CH₃ torsion in 4-fluoroanisole: the A–E splitting

The CH₃ group of 4-fluoroanisole (SMILES COc1ccc(F)cc1), with the dihedral C–C–O–C near 10°, turns about its C–O bond. In cm⁻¹, on 2π-periodic functions,

H = −5.3 d²/dφ² + V, V = 1315(1 − cos 3φ)/2 − 315(1 − cos 6φ)/2.

V was fitted to MP2/def2-TZVP energies along a relaxed scan, and F = 5.3 comes from the reduced moment of inertia; the rounded numbers define H.

H mixes the waves exp(imφ) only within a class of m modulo 3. Let E_A and E_E be the lowest levels for m ≡ 0 and m ≡ 1, and bound δ = E_E − E_A. All claims are about this model, not about experiment.

Bounds, including derived ones, are rounded outwards (lower ones down, upper ones up). Widths, ratios and the difference of two Ritz values come from the printed numbers.

With c = cos 3φ, V = 342.5 − 657.5c + 315c² ≥ 0. The positive function exp(bc) has local energy Hψ/ψ = V + 47.7(bc − b²(1 − c²)). At b = 1.1 that is 284.783 − 605.03c + 372.717c², least at c = 0.812, so by Barta's inequality both levels are at least 39.2.

In plane waves the diagonal is 5.3m² + 500, and m is coupled to m ± 3 by −328.75 and to m ± 6 by 78.75. For E_E keep the 5 waves m = −5, −2, 1, 4, 7, whose diagonal entries are 632.5, 521.2, 505.3, 584.8, 759.7. The lowest eigenvector of this block is about (0.241, 0.577, 0.661, 0.400, 0.114), and gives E_E ≤ 61.8.

Since V ≥ 0 and E_E ≤ 61.8, on the omitted waves H − E_E is at least the diagonal matrix 5.3m² − 61.8, which is 277.4 at m = −8, 468.2 at m = 10, 579.5 at m = −11 and 833.9 at m = 13, and larger beyond. Eliminating them (a Schur complement) therefore takes at most Σₘ H_am H_mb/(5.3m² − 61.8) from the block, as a matrix in a and b. The corners lose 328.75²/277.4 + 78.75²/579.5 = 400.31 at m = −5 and 328.75²/468.2 + 78.75²/833.9 = 238.27 at m = 7; the off-diagonal entries beside them lose −93.3 and −55.3, and the diagonal loses 22.4 at m = −2 and 13.2 at m = 4. With 43.2 subtracted from its diagonal, the lowered block has the positive pivots 189.0, 162.4, 101.7, 27.44, 12. So E_E ≥ 43.2.

Keeping more waves of least |m| in each class gives:

waves | E_A | E_E | δ | width/final δ | time
1 | ≤ 500.0 | ≤ 505.4 | no bound | – | 1 ms
3 | [−668, 95] | [−2720, 99] | [−2815, 767] | 1.7×10⁸ | 7 ms
5 | [56.35, 60.62] | [43.2, 61.8] | [−18, 6] | 1100000 | 10 ms
7 | [59.54, 59.69] | [59.564, 59.662] | [−0.13, 0.13] | 12000 | 30 ms
9 | [59.584, 59.612] | [59.579, 59.619] | [−0.033, 0.035] | 3200 | 40 ms
11 | [59.59304, 59.59319] | [59.59288, 59.59364] | [−0.00031, 0.00060] | 42 | 60 ms
13 | [59.593085, 59.593106] | [59.593108, 59.593125] | [0.2×10⁻⁵, 4.0×10⁻⁵] | 1.8 | 100 ms
15 | [59.59308891, 59.59308946] | [59.5931103, 59.5931118] | [2.08×10⁻⁵, 2.29×10⁻⁵] | 0.097 | 100 ms
17 | [59.5930889970, 59.5930889987] | [59.5931105513, 59.5931105533] | [2.15526×10⁻⁵, 2.15563×10⁻⁵] | 0.00017 | 200 ms
19 | [59.59308899712, 59.59308899738] | [59.59311055157, 59.59311055203] | [2.155419×10⁻⁵, 2.155491×10⁻⁵] | 3.3×10⁻⁵ | 200 ms

With 1 wave the omitted floor, 47.7 at |m| = 3, is not above the rounded upper bound 500, so E_A has no Schur bound. Barta's bound misses E_A by 20, or 930000 times δ, and the Schur bound overtakes it with 5 waves. The two levels' brackets separate with 13 waves. The difference of two Ritz values is no bound: with 11 waves it is 0.00045. For 4-fluoroanisole the splitting is 646.17 to 646.20 kHz, 4.07×10⁻⁶ of the free rotor's value 5.3 cm⁻¹.

Changing one thing at a time:

change | waves | E_A | δ | lower end/2.155419×10⁻⁵
CD₃ (F = 2.7) | 25 | [39.254, 39.255] | [1.769×10⁻⁸, 1.770×10⁻⁸] | 0.000821
CT₃ (F = 1.83) | 29 | [30.846, 30.847] | [9.165×10⁻¹¹, 9.166×10⁻¹¹] | 4.25×10⁻⁶
cos 6φ term dropped | 19 | [122.16, 122.17] | [1.98970×10⁻⁶, 1.98979×10⁻⁶] | 0.0923
coefficient 1315 lowered to 1100 | 19 | [41.796, 41.797] | [0.0001255, 0.0001256] | 5.82
coefficient 1315 raised to 1500 | 19 | [72.779, 72.780] | [5.233×10⁻⁶, 5.234×10⁻⁶] | 0.243

Without the term in cos 6φ H is Mathieu's operator with q = 1315/47.7 ≈ 27.5681. The deep-well formula 286.2·√(2/π)·q^(3/4)·exp(−4√q) gives 2.079×10⁻⁶, which is 1.04 times the certified 1.98970×10⁻⁶.

Gaps and ratios use the printed bounds unless stated. Intermediate decimals and uncertified values are each rounded from full precision. The final splitting is the row with 19 waves.